Casimir bounds for a Heisenberg magnet in a field on an infinite decorated chain of four sites per cell

Site i has spin sᵢ and spin vector Sᵢ (ħ = 1). H is the sum of h over all shifts of the site numbers by multiples of 4. Enclose the ground-state energy per cell, e₀, for
  h = S₁·S₂ + S₁·S₃ + S₂·S₃ + 2S₂·S₅ + 3S₃·S₄ + 2S₃·S₅ + 2S₄·S₅ − 8(S₁ᶻ + S₂ᶻ + S₃ᶻ + S₄ᶻ), with all spins 3/2

Bounds are rounded outwards (lower ones down, upper ones up). Percentages come from the rounded numbers as printed.

Giving each term its own lowest eigenvalue, e₀ ≥ −93. Larger blocks can do better, and the addition of angular momenta solves some of them. Translates of a term count as the same term.

If the spins of two groups of sites add up to p ≥ q, the scalar product of their spin vectors is at least −q(p + 1). Two groups of sites whose spins add up to p and q have, at total spin S, a scalar product of at least [S(S+1) − p(p+1) − q(q+1)]/2. When a block's field μ equals one of its allowed values of S, S(S+1)/2 − μS is least there. Allowing single bonds to take shares of the field, write h as the sum of the left sides in
  2[S₅·S₂ − 2(S₂ + S₅)ᶻ] ≥ 2[(6 − 2·(15/4))/2 − 4] = −19/2
  2S₅·S₃ ≥ −2·(3/2)·(5/2) = −15/2
  2[S₅·S₄ − (S₄ + S₅)ᶻ] ≥ 2[(2 − 2·(15/4))/2 − 1] = −15/2
  S₁·S₂ − 2(S₁ + S₂)ᶻ ≥ (6 − 2·(15/4))/2 − 4 = −19/4
  S₁·S₃ ≥ −(3/2)·(5/2) = −15/4
  S₂·S₃ − 2(S₂ + S₃)ᶻ ≥ −19/4
  3[S₃·S₄ − 2(S₃ + S₄)ᶻ] ≥ 3[(6 − 2·(15/4))/2 − 4] = −57/4
The shared terms add up: −2·2 − 2 − 1·2 = −8 for S₁ᶻ; −2·2 − 1·2 − 1·2 = −8 for S₂ᶻ; −2 − 3·2 = −8 for S₄ᶻ; −1·2 − 3·2 = −8 for S₃ᶻ. So e₀ ≥ −52.

Allowing stars (a site with some of its neighbours), write h as the sum of the left sides in
  S₅·S₂ − 2(S₂ + S₅)ᶻ ≥ −19/4
  S₅·S₃ − (S₃ + S₅)ᶻ ≥ (2 − 2·(15/4))/2 − 1 = −15/4
  (3/2)[S₅·S₄ − 2(S₄ + S₅)ᶻ] ≥ (3/2)[(6 − 2·(15/4))/2 − 4] = −57/8
  S₂·S₃ − 2(S₂ + S₃)ᶻ ≥ −19/4
  (5/2)[S₃·S₄ − 2(S₃ + S₄)ᶻ] ≥ (5/2)[(6 − 2·(15/4))/2 − 4] = −95/8
  (4/5)[S₅·(S₂ + S₆) − (5/2)(S₂ + S₅ + S₆)ᶻ] ≥ (4/5)[(35/4 − 15/4 − 12)/2 − 25/4] = −39/5
  (3/10)S₅·(S₃ + S₄ + S₇) ≥ −(3/10)·(3/2)·(11/2) = −99/40
  (1/5)S₅·(S₂ + S₃ + S₄ + S₆ + S₇) ≥ −(1/5)·(3/2)·(17/2) = −51/20
  (1/2)S₃·(S₁ + S₄ + S₅) ≥ −(1/2)·(3/2)·(11/2) = −33/8
Here 1 + 4/5 + 1/5 = 2 for S₂·S₅; −1·2 − 1 − (3/2)·2 − (4/5)·(5/2) = −8 for S₁ᶻ; −1·2 − 1·2 − (4/5)·5 = −8 for S₂ᶻ; 1 + 3/10 + 1/5 + 1/2 = 2 for S₃·S₅; −1 − 1·2 − (5/2)·2 = −8 for S₃ᶻ; 3/2 + 3/10 + 1/5 = 2 for S₄·S₅; −(3/2)·2 − (5/2)·2 = −8 for S₄ᶻ; 5/2 + 1/2 = 3 for S₃·S₄; 4/5 + 1/5 = 1 for S₁·S₂; 3/10 + 1/5 + 1/2 = 1 for S₁·S₃. So e₀ ≥ −246/5 = −49.2.

Over all pairs of a group with total spin S, Σ Sᵢ·Sⱼ = [S(S+1) − Σ sᵢ(sᵢ+1)]/2. Allowing fully connected groups, write h as the sum of the left sides in
  (43/27)[S₃·S₄ − 2(S₃ + S₄)ᶻ] ≥ (43/27)[(6 − 2·(15/4))/2 − 4] = −817/108
  (2/9)[S₅·(S₂ + S₄) − (7/2)(S₂ + S₄ + S₅)ᶻ] ≥ (2/9)[(63/4 − 15/4 − 12)/2 − 49/4] = −49/18
  (2/9)[S₅·(S₂ + S₆) − (7/2)(S₂ + S₅ + S₆)ᶻ] ≥ −49/18
  (16/27)S₅·(S₂ + S₇) ≥ −(16/27)·(3/2)·4 = −32/9
  (2/9)[S₅·(S₂ + S₄ + S₆) − 4(S₂ + S₄ + S₅ + S₆)ᶻ] ≥ (2/9)[(20 − 15/4 − 99/4)/2 − 16] = −9/2
  (4/27)[S₅·(S₂ + S₄ + S₆) − 5(S₂ + S₄ + S₅ + S₆)ᶻ] ≥ (4/27)[(30 − 15/4 − 99/4)/2 − 25] = −97/27
  (11/27)[S₁·S₂ + S₁·S₃ + S₂·S₃ − (5/2)(S₁ + S₂ + S₃)ᶻ] ≥ (11/27)[(35/4 − 3·(15/4))/2 − 25/4] = −55/18
  (5/54)[S₂·S₃ + S₂·S₅ + S₃·S₅ − (3/2)(S₂ + S₃ + S₅)ᶻ] ≥ (5/54)[(15/4 − 3·(15/4))/2 − 9/4] = −5/9
  (1/2)[S₂·S₃ + S₂·S₅ + S₃·S₅ − (5/2)(S₂ + S₃ + S₅)ᶻ] ≥ (1/2)[(35/4 − 3·(15/4))/2 − 25/4] = −15/4
  (10/9)[S₃·S₄ + S₃·S₅ + S₄·S₅ − (3/2)(S₃ + S₄ + S₅)ᶻ] ≥ (10/9)[(15/4 − 3·(15/4))/2 − 9/4] = −20/3
  (8/27)[S₃·S₄ + S₃·S₅ + S₄·S₅ − (5/2)(S₃ + S₄ + S₅)ᶻ] ≥ (8/27)[(35/4 − 3·(15/4))/2 − 25/4] = −20/9
Here 43/27 + 10/9 + 8/27 = 3 for S₃·S₄; −(43/27)·2 − (11/27)·(5/2) − (5/54)·(3/2) − (1/2)·(5/2) − (10/9)·(3/2) − (8/27)·(5/2) = −8 for S₃ᶻ; −(43/27)·2 − (2/9)·(7/2) − (2/9)·4 − (4/27)·5 − (10/9)·(3/2) − (8/27)·(5/2) = −8 for S₄ᶻ; 2/9 + 2/9 + 16/27 + 2/9 + 4/27 + 5/54 + 1/2 = 2 for S₂·S₅; 2/9 + 2/9 + 4/27 + 10/9 + 8/27 = 2 for S₄·S₅; −(2/9)·(7/2) − (2/9)·(7/2) − (2/9)·4 − (4/27)·5 − (11/27)·(5/2) − (5/54)·(3/2) − (1/2)·(5/2) − (10/9)·(3/2) − (8/27)·(5/2) = −8 for S₁ᶻ; −(2/9)·(7/2) − (2/9)·7 − (2/9)·8 − (4/27)·10 − (11/27)·(5/2) − (5/54)·(3/2) − (1/2)·(5/2) = −8 for S₂ᶻ; 2/9 + 2/9 + 4/27 + 11/27 = 1 for S₁·S₂; 16/27 + 11/27 = 1 for S₁·S₃; 11/27 + 5/54 + 1/2 = 1 for S₂·S₃; 5/54 + 1/2 + 10/9 + 8/27 = 2 for S₃·S₅. So e₀ ≥ −2209/54 ≥ −40.9075. Allowing bipartite blocks (two groups with every bond between them) gains nothing.

For an upper bound, take the state, repeated every four sites, with
  S₂ + S₃ + S₄ (spin 9/2) and S₅ coupled to spin 3 up, with scalar product −33/4 and ⟨S₂ᶻ⟩ = ⟨S₃ᶻ⟩ = ⟨S₄ᶻ⟩ = 11/8, ⟨S₅ᶻ⟩ = −9/8
In a group of sites at its largest spin p, Sᵢ acts as sᵢ/p times the group's spin, and an inner bond gives sᵢsⱼ. The moments follow from a rule: if spins p and q are coupled to total spin S with Sᶻ = S, the first has the mean z component [S(S+1) + p(p+1) − q(q+1)]/(2S + 2). A bond between separate factors of the state gives ⟨Sᵢᶻ⟩⟨Sⱼᶻ⟩. This gives ⟨h⟩ = (−9/8)·(11/8) + (−9/8)·(11/8) + 9/4 + 2·(−11/4) + 3·(9/4) + 2·(−11/4) + 2·(−11/4) − 8·3 = −1107/32 ≤ −34.5937.

Hence −40.9075 ≤ e₀ ≤ −34.5937, a gap of 18% of the trial energy's depth below the spectrum's mean (at 0).